Keeping one direction of a positive remainder for a well between two plateaus

(a) A particle on the line has H = −d²/dx² + V with V = tanh³x + 20 tanh²x (ħ²/2m = 1). E₀ is its lowest energy. Compare V with a solvable potential, then improve that bound by the Cauchy–Schwarz inequality.
(b) As in (a), with V = 9 tanh³x + 20 tanh²x.

Bounds are rounded outwards (lower ones down, upper ones up). Percentages come from the rounded numbers as printed.

(a) Put t = tanh x ∈ (−1, 1), so that t′ = 1 − t² and V = t³ + 20t², which tends to 19 on the left and 21 on the right.

With the Rosen–Morse potential V₀ = 20t², H₀ has levels eₙ = 20 − (4 − n)² while 4 − n > 0, and a continuum from 20. It has φ = sech⁴x at energy e₀ = 4 and a gap Δ = 7 above it. The remainder P = V − V₀ + 1 is nonnegative,
  V − V₀ + 1 = t³ + 1 = (t + 1)[(t − 1/2)² + 3/4] ≥ 0
and dropping it gives E₀ ≥ 4 − 1 = 3.

Keep instead P ≥ |Pφ⟩⟨Pφ|/⟨P⟩ and H₀ ≥ e₀ + Δ(1 − |φ⟩⟨φ|). Their sum exceeds e₀ by at least the lower eigenvalue δ of a 2 × 2 matrix on the span of φ and Pφ, with trace Δ + ⟨P²⟩/⟨P⟩ and determinant Δ⟨P⟩. Averaging over the normalized φ², (n + 8)⟨tⁿ⁺¹⟩ = n⟨tⁿ⁻¹⟩, so ⟨t³⟩ = 0 and ⟨t⁶⟩ = 5/429. Then
  ⟨P⟩ = ⟨t³ + 1⟩ = 1
  ⟨P²⟩ = ⟨t⁶ + 2t³ + 1⟩ = 5/429 + 1 = 434/429
  trace = 7 + (434/429) = 3437/429 and determinant = 7
so E₀ ≥ 3 + δ = 3 + 3437/858 − √((3437/858)² − 7) > 3.99806. From above, φ itself gives E₀ ≤ 3 + 1 = 4.

So 3.99806 ≤ E₀ ≤ 4.00000, a gap of 0.049% of the zero-point energy. Numerically (uncertified) E₀ ≈ 3.998515. On the same scale the lower bounds 3.00000 and 3.99806 miss it by 25% and 0.011%, and the upper by 0.037%. The projection recovers 99.95% of what dropping P lost.

(b) Put t = tanh x ∈ (−1, 1), so that t′ = 1 − t² and V = 9t³ + 20t², which tends to 11 on the left and 29 on the right.

With the Rosen–Morse potential V₀ = 63t²/4 + 7t/2, H₀ has levels eₙ = 63/4 − (7/2 − n)² − (49/16)/(7/2 − n)² while 7/2 − n > √7/2, and a continuum from 49/4. It has φ = e^(−x/2) (sech x)^(7/2) at energy e₀ = 13/4 and a gap Δ = 144/25 above it. The remainder P = V − V₀ + 5/4 is nonnegative,
  V − V₀ + 5/4 = 9t³ + 17t²/4 − 7t/2 + 5/4 = (t + 1)[9(t − 19/72)² + 359/576] ≥ 0
and dropping it gives E₀ ≥ 13/4 − 5/4 = 2.

Averaging over the normalized φ², (n + 7)⟨tⁿ⁺¹⟩ = n⟨tⁿ⁻¹⟩ − ⟨tⁿ⟩, so ⟨t⟩ = −1/7, ⟨t²⟩ = 1/7, ⟨t³⟩ = −1/21, ⟨t⁴⟩ = 1/21, ⟨t⁵⟩ = −5/231 and ⟨t⁶⟩ = 5/231. Then
  ⟨P⟩ = ⟨9t³ + 17t²/4 − 7t/2 + 5/4⟩ = −3/7 + 17/28 + 1/2 + 5/4 = 27/14
  ⟨P²⟩ = ⟨81t⁶ + 153t⁵/2 − 719t⁴/16 − 29t³/4 + 183t²/8 − 35t/4 + 25/16⟩ = 135/77 − 255/154 − 719/336 + 29/84 + 183/56 + 5/4 + 25/16 = 675/154
  trace = 144/25 + (675/154)/(27/14) = 2209/275 and determinant = 1944/175
so E₀ ≥ 2 + δ = 2 + 2209/550 − √((2209/550)² − 1944/175) > 3.775. From above, φ itself gives E₀ ≤ 2 + 27/14 = 55/14 < 3.929.

Take ψ = (1 + 3t/4)φ with φ = e^(−x) (sech x)^(7/2), so that ψ′/φ = −27t²/8 − 17t/4 − 1/4. Averaging over the normalized φ², (n + 7)⟨tⁿ⁺¹⟩ = n⟨tⁿ⁻¹⟩ − 2⟨tⁿ⟩, so ⟨t⟩ = −2/7, ⟨t²⟩ = 11/56, ⟨t³⟩ = −3/28, ⟨t⁴⟩ = 9/112 and ⟨t⁵⟩ = −3/56. Then
  norm = ⟨9t²/16 + 3t/2 + 1⟩ = 99/896 − 3/7 + 1 = 611/896
  kinetic = ⟨729t⁴/64 + 459t³/16 + 79t²/4 + 17t/8 + 1/16⟩ = 6561/7168 − 1377/448 + 869/224 − 17/28 + 1/16 = 8433/7168
  potential = ⟨81t⁵/16 + 99t⁴/4 + 39t³ + 20t²⟩ = −243/896 + 891/448 − 117/28 + 55/14 = 1315/896
and E₀ ≤ (8433/7168 + 1315/896)/(611/896) = 18953/4888 < 3.878.

So 3.775 ≤ E₀ ≤ 3.878, a gap of 2.7% of the zero-point energy. Numerically (uncertified) E₀ ≈ 3.8691. On the same scale the lower bounds 2.000 and 3.775 miss it by 48% and 2.4%, and the upper bounds 3.929 and 3.878 by 1.5% and 0.23%. The projection recovers 95% of what dropping P lost.